A correlation in the Ising ferromagnet on the rutile net

The infinite rutile net has sites A to F in each cell (x,y,z). The bonds are A–B(1,0,0), A–C(0,−1,0), A–D, A–D(0,0,−1), A–E, A–E(0,0,−1), B–F, B–F(0,0,−1), C–F, C–F(0,0,−1), D–F(1,−1,0), E–F and their translates, where a bare letter means cell 0. Each site has a spin + or −, and δᵢⱼ is 1 for equal spins and 0 otherwise. The Boltzmann weight has a factor (3/2)^δᵢⱼ for each bond. Up to a shift of the energy's zero, that is H = −ΣJσᵢσⱼ with βJ = 0.203. Bound ⟨δᵢⱼ⟩ on sites D and F(1,−1,0), averaged over the lattice's symmetries, in any periodic Gibbs state.

Bounds are rounded outwards (lower ones down, upper ones up), and the gaps between them come from the printed numbers.

Averaging over lattice symmetries and reversing all spins keeps a state Gibbs. In a Gibbs state any finite set of free sites has Boltzmann probabilities given its boundary (the Dobrushin–Lanford–Ruelle equations), but the boundary's distribution is unknown. So any quantity's average lies between its least and greatest conditional mean, and terms that average to zero by symmetry may be added to it first. The tables give these conditional means, with one boundary state for each distinct row of means, and in each ⟨X⟩ is the wanted average.

Let site 0 = B be free, with the boundary 1 = A(−1,0,0), 2 = F, 3 = F(0,0,−1). Take X = δ₀₁.
boundary | odds +:− | X
+++ | 27:8 | 27/35
++− | 3:2 | 3/5
+−− | 2:3 | 2/5
X is least at +−−, so ⟨X⟩ ≥ 2/5. X is greatest at +++, so ⟨X⟩ ≤ 27/35.

Let sites 0 = A and 1 = B(1,0,0) be free, with the boundary 2 = C(0,−1,0), 3 = D, 4 = D(0,0,−1), 5 = E, 6 = E(0,0,−1), 7 = F(1,0,0), 8 = F(1,0,−1). Take X = δ₀₁, Y = (δ₀₃ + δ₀₄ + δ₀₅ + δ₀₆)/4, V = (δ₁₇ + δ₁₈)/2 and W = δ₀₂. By symmetry ⟨Y⟩ = ⟨V⟩ and ⟨X⟩ = ⟨W⟩.
boundary | odds ++:+−:−+:−− | X | Y | V | W | X + (4/13)(Y − V) − (1/13)(X − W) | X − (2/13)(Y − V) + (1/24)(X − W)
+++++++ | 2187:648:192:128 | 463/631 | 567/631 | 0.754 | 567/631 | 0.791 | 0.705
++++++− | 729:486:64:96 | 3/5 | 243/275 | 1/2 | 243/275 | 0.740 | 0.529
+++++−− | 1458:2187:128:432 | 378/841 | 729/841 | 0.623 | 729/841 | 0.557 | 0.395
++++−++ | 243:72:48:32 | 55/79 | 205/316 | 291/395 | 63/79 | 0.677 | 0.706
++++−+− | 81:54:16:24 | 3/5 | 89/140 | 1/2 | 27/35 | 0.655 | 0.572
++++−−− | 162:243:32:108 | 54/109 | 271/436 | 351/545 | 81/109 | 3596/7085 | 0.489
+++−−++ | 27:8:12:8 | 7/11 | 1/2 | 39/55 | 7/11 | 0.572 | 0.669
+++−−+− | 9:6:4:6 | 3/5 | 1/2 | 1/2 | 3/5 | 0.600 | 0.600
+++−−−− | 18:27:8:27 | 9/16 | 1/2 | 27/40 | 9/16 | 0.509 | 0.589
++−−−++ | 27:8:27:18 | 9/16 | 17/32 | 27/40 | 7/16 | 0.509 | 0.590
++−−−+− | 6:4:6:9 | 3/5 | 11/20 | 1/2 | 2/5 | 0.600 | 0.601
++−−−−− | 8:12:8:27 | 7/11 | 25/44 | 39/55 | 4/11 | 0.572 | 0.669
+−−−−++ | 108:32:243:162 | 54/109 | 81/109 | 351/545 | 28/109 | 3596/7085 | 0.490
+−−−−+− | 24:16:54:81 | 3/5 | 27/35 | 1/2 | 8/35 | 0.655 | 0.574
+−−−−−− | 32:48:72:243 | 55/79 | 63/79 | 291/395 | 16/79 | 0.677 | 0.70742
X + (4/13)(Y − V) − (1/13)(X − W) is least at ++++−−− and +−−−−++, so ⟨X⟩ ≥ 3596/7085. X − (2/13)(Y − V) + (1/24)(X − W) is greatest at +−−−−−−, so ⟨X⟩ ≤ 0.7075.

Let sites 0 = D(0,0,−1), 1 = E(0,0,−1) and 2 = A be free, with the boundary 3 = A(0,0,−1), 4 = F(1,−1,−1), 5 = F(0,0,−1), 6 = B(1,0,0), 7 = C(0,−1,0), 8 = D, 9 = E. Take X = (δ₀₄ + δ₁₅)/2, Y = (δ₂₆ + δ₂₇)/2, V = (δ₀₂ + δ₁₂)/2 and W = (δ₀₃ + δ₁₃)/2. By symmetry ⟨X⟩ = ⟨Y⟩ and ⟨V⟩ = ⟨W⟩.
boundary | X | Y | V | W | X − (2/11)(X − Y) + (7/8)(V − W) | X + (1/8)(X − Y) + (V − W)
+++++++ | 1893/2525 | 441/505 | 1829/2525 | 1893/2525 | 0.750 | 358/505
++++++− | 237/325 | 49/65 | 17/25 | 237/325 | 0.691 | 0.677
+++++−− | 297/425 | 49/85 | 261/425 | 297/425 | 0.602 | 0.629
++++−++ | 237/325 | 1/2 | 17/25 | 237/325 | 0.644 | 0.7087
++++−+− | 297/425 | 1/2 | 261/425 | 297/425 | 0.589 | 0.639
++++−−− | 216/325 | 1/2 | 27/50 | 216/325 | 0.526 | 0.561
+++−−++ | 297/425 | 36/85 | 261/425 | 297/425 | 0.575 | 0.649
+++−−+− | 216/325 | 81/130 | 27/50 | 216/325 | 0.548 | 0.545
+++−−−− | 0.636 | 729/925 | 0.479 | 0.636 | 0.526 | 0.460
++−++++ | 0.5878 | 189/221 | 56/85 | 56/85 | 0.636 | 0.554
++−+++− | 171/290 | 21/29 | 92/145 | 92/145 | 0.614 | 0.573
++−++−− | 77/130 | 7/13 | 3/5 | 3/5 | 0.583 | 0.599
++−+−++ | 171/290 | 1/2 | 92/145 | 92/145 | 0.573 | 0.601
++−+−+− | 77/130 | 1/2 | 3/5 | 3/5 | 0.576 | 0.604
++−+−−− | 122/205 | 1/2 | 231/410 | 231/410 | 0.578 | 0.607
++−−−++ | 77/130 | 6/13 | 3/5 | 3/5 | 0.569 | 0.609
++−−−+− | 122/205 | 27/41 | 231/410 | 231/410 | 0.607 | 0.587
++−−−−− | 0.597 | 243/299 | 123/230 | 123/230 | 0.636 | 0.570
+−−++++ | 42/97 | 81/97 | 3/5 | 55/97 | 0.535 | 0.416
+−−+++− | 6/13 | 9/13 | 3/5 | 7/13 | 0.557 | 0.494
+−−++−− | 1/2 | 1/2 | 3/5 | 1/2 | 0.588 | 0.600
+−−+−++ | 6/13 | 1/2 | 3/5 | 7/13 | 747/1430 | 0.518
+−−+−−− | 7/13 | 1/2 | 3/5 | 6/13 | 0.653 | 0.682
+−−−−+− | 7/13 | 9/13 | 3/5 | 6/13 | 0.688 | 0.658
+−−−−−− | 55/97 | 81/97 | 3/5 | 42/97 | 0.762 | 0.701
X − (2/11)(X − Y) + (7/8)(V − W) is least at +−−+−++, so ⟨X⟩ ≥ 747/1430. X + (1/8)(X − Y) + (V − W) is greatest at +++++++, so ⟨X⟩ ≤ 358/505.

Using every such identity gives a linear program for the boundary states' probabilities. Each row below adds one set of free sites, which replaces any that it contains. Gaps are relative to |⟨δᵢⱼ⟩ − 1/2|, the distance from random states, which is 0.111 at the last row's midpoint.
region added | unknowns | ⟨δᵢⱼ⟩ ≥ | ⟨δᵢⱼ⟩ ≤ | gap | time
each single site | 15 | 0.400 | 0.772 | 335% | 0.02 s
A, B(1,0,0) | 24 | 0.515 | 0.701 | 168% | 0.01 s
D(0,0,−1), A | 72 | 0.549 | 0.673 | 112% | 0.04 s
D(0,0,−1), E(0,0,−1), A | 54 | 0.550 | 0.668 | 106% | 0.03 s
C(0,−1,0), A, B(1,0,0) | 64 | 0.556 | 0.665 | 98% | 0.03 s
D(0,0,−1), E(0,0,−1), A, B(1,0,0) | 114 | 0.576 | 0.643 | 60% | 0.06 s
D(0,0,−1), E(0,0,−1), A, D, E | 152 | 0.581 | 0.643 | 56% | 0.1 s
D(0,0,−1), E(0,0,−1), A, D, E, B(1,0,0) | 122 | 0.587 | 0.643 | 50% | 0.1 s
D(0,0,−1), E(0,0,−1), C(0,−1,0), A, D, E, B(1,0,0) | 116 | 0.589 | 0.643 | 49% | 0.3 s
C(0,−1,0), A, D, E, B(1,0,0), C(0,−1,1), A(0,0,1), B(1,0,1) | 484 | 0.591 | 0.631 | 36% | 5 s

In row 8, the range is [0.509, 0.684] from one region and its own symmetries alone, the same with identities between single sites and [0.587, 0.643] with those between pairs. With the weight (3/2)^(δᵢⱼ) changed to w^(δᵢⱼ), row 8 gives [0.532, 0.535] at w = 8/7, [0.553, 0.563] at w = 5/4, [0.613, 0.820] at w = 2 and [0.606, 0.958] at w = 3.